Bottom of the lowest band, from local energies, in a hexagonal lattice with space group P6₃/mmc

A particle in the infinite continuum has H = −∇² + V, where

V = −1.5 C₁
C₁ = [sin x − sin y − sin(x − y)] sin z

The coordinates are the phases bᵢ·r of the cell's reciprocal basis, so ∇² = ∂x² + ∂x∂y + ∂y² + 0.5∂z², with energies in units of ħ²b₁²/2m. Reciprocal vectors G = (h, j, l) have integer entries, and |G|² = h² + hj + j² + 0.5l². Bound the least energy E₀, which is measured from V's mean.

Bounds are rounded outwards (lower ones down, upper ones up). Percentages come from the printed numbers.

Term by term V ≥ −(1.5×3) = −4.5, and subdividing the cell proves V ≥ v = −3.9. To improve on E₀ ≥ −3.9, write H = (∇ + ∇S)†·(∇ + ∇S) + ε, with S real and periodic. Here ε = V + ∇²S − |∇S|² is the local energy of exp(−S). The first term is nonnegative and annihilates exp(−S), so min ε ≤ E₀ ≤ max ε (Barta).

Build S from C₁. Each symmetrized wave C below has −∇²C = tC, so its coefficient in ∇Cᵢ·∇Cⱼ is that in CᵢCⱼ times (tᵢ + tⱼ − t)/2.

wave | t | size at most
C₁ | 1.5 | 3
C₂ = cos x + cos y + cos(x − y) | 1 | 3
C₃ = cos 2z | 2 | 1
C₄ = cos(2x − y) + cos(x − 2y) + cos(x + y) | 3 | 3
C₅ = [cos x + cos y + cos(x − y)] cos 2z | 3 | 3
C₆ = cos 2x + cos 2y + cos(2x − 2y) | 4 | 3
C₇ = [cos(2x − y) + cos(x − 2y) + cos(x + y)] cos 2z | 5 | 3
C₈ = [cos 2x + cos 2y + cos(2x − 2y)] cos 2z | 6 | 3

C₁² = 3/4 − (1/2) C₂ − (3/4) C₃ + (1/2) C₄ + (1/2) C₅ − (1/4) C₆ − (1/2) C₇ + (1/4) C₈, so |∇C₁|² = 9/8 − (1/2) C₂ − (3/8) C₃ + (1/8) C₆ + (1/2) C₇ − (3/8) C₈

For S = s₁C₁, ε has mean −1.125 s₁², and its terms include C₁ times −1.5 − 1.5 s₁.

The coefficient −1 would make ∇²S cancel V. Tuned for a term-by-term estimate, S = −0.38 C₁ gives
ε = −0.16245 − 0.93 C₁ + 0.0722 C₂ + 0.05415 C₃ − 0.01805 C₆ − 0.0722 C₇ + 0.05415 C₈.
The waves add up to at most 3.494 in size, so E₀ ≥ −3.66.

Tuned for the true minimum, S = −0.57 C₁ gives
ε = −0.3655125 − 0.645 C₁ + 0.16245 C₂ + 0.1218375 C₃ − 0.0406125 C₆ − 0.16245 C₇ + 0.1218375 C₈.
Subdivision proves −1.82 ≤ ε ≤ 1.7 everywhere.

Since min ε is concave in S, it can be maximized numerically, and then proved by subdivision. The listed waves join S in order of their terms' sizes in the last ε above. The shortfall is measured from the upper end of −1.2808 ≤ E₀ ≤ −1.2807, which Ritz's method and a Schur complement give in 833 fully symmetric functions (the ground state is positive, so it has that symmetry).

waves in S | rounded coefficient of C₁ | E₀ ≥ | relative shortfall | time
C₁ | −0.57 | −1.82 | 42% | 63 ms
+ C₂, C₇ | −0.70 | −1.59 | 24% | 1.3 s
+ C₃, C₆, C₈ | −0.74 | −1.44 | 12% | 4.2 s
+ C₄, C₅ | −0.73 | −1.42 | 11% | 0.7 s
+ 8 more from the previous row's ε | −0.84 | −1.329 | 3.8% | 0.7 s
+ 16 more from the previous row's ε | −0.90 | −1.302 | 1.7% | 1.6 s

Second-order perturbation theory gives −1.5²×(3/4)/1.5 ≈ −1.125, which is provably too high, by about 12% of |E₀|.

Scale V by λ, and compare the first row's bound and relative shortfall with those of the Schur complement on the 3 functions of least t, which lowers λV among the rest to a floor proved afresh for each λ. Barta's bounds use the unrounded coefficients.

λ | E₀ at most | floor of λV | rounded coefficient in S | Barta | Schur
0.25 | −0.0735 | −0.975 | −0.22 | −0.2090 (184%) | −0.0756 (2.9%)
1 | −1.2807 | −3.9 | −0.57 | −1.82 (42%) | −2.45 (91%)
4 | −9.96 | −15.6 | −1.3 | −10.73 (7.7%) | −16.33 (64%)
16 | −50.80 | −62.4 | −2.7 | −51.80 (2.0%) | −73.2 (44%)

Barta's bound is the higher only at λ = 1, 4 and 16.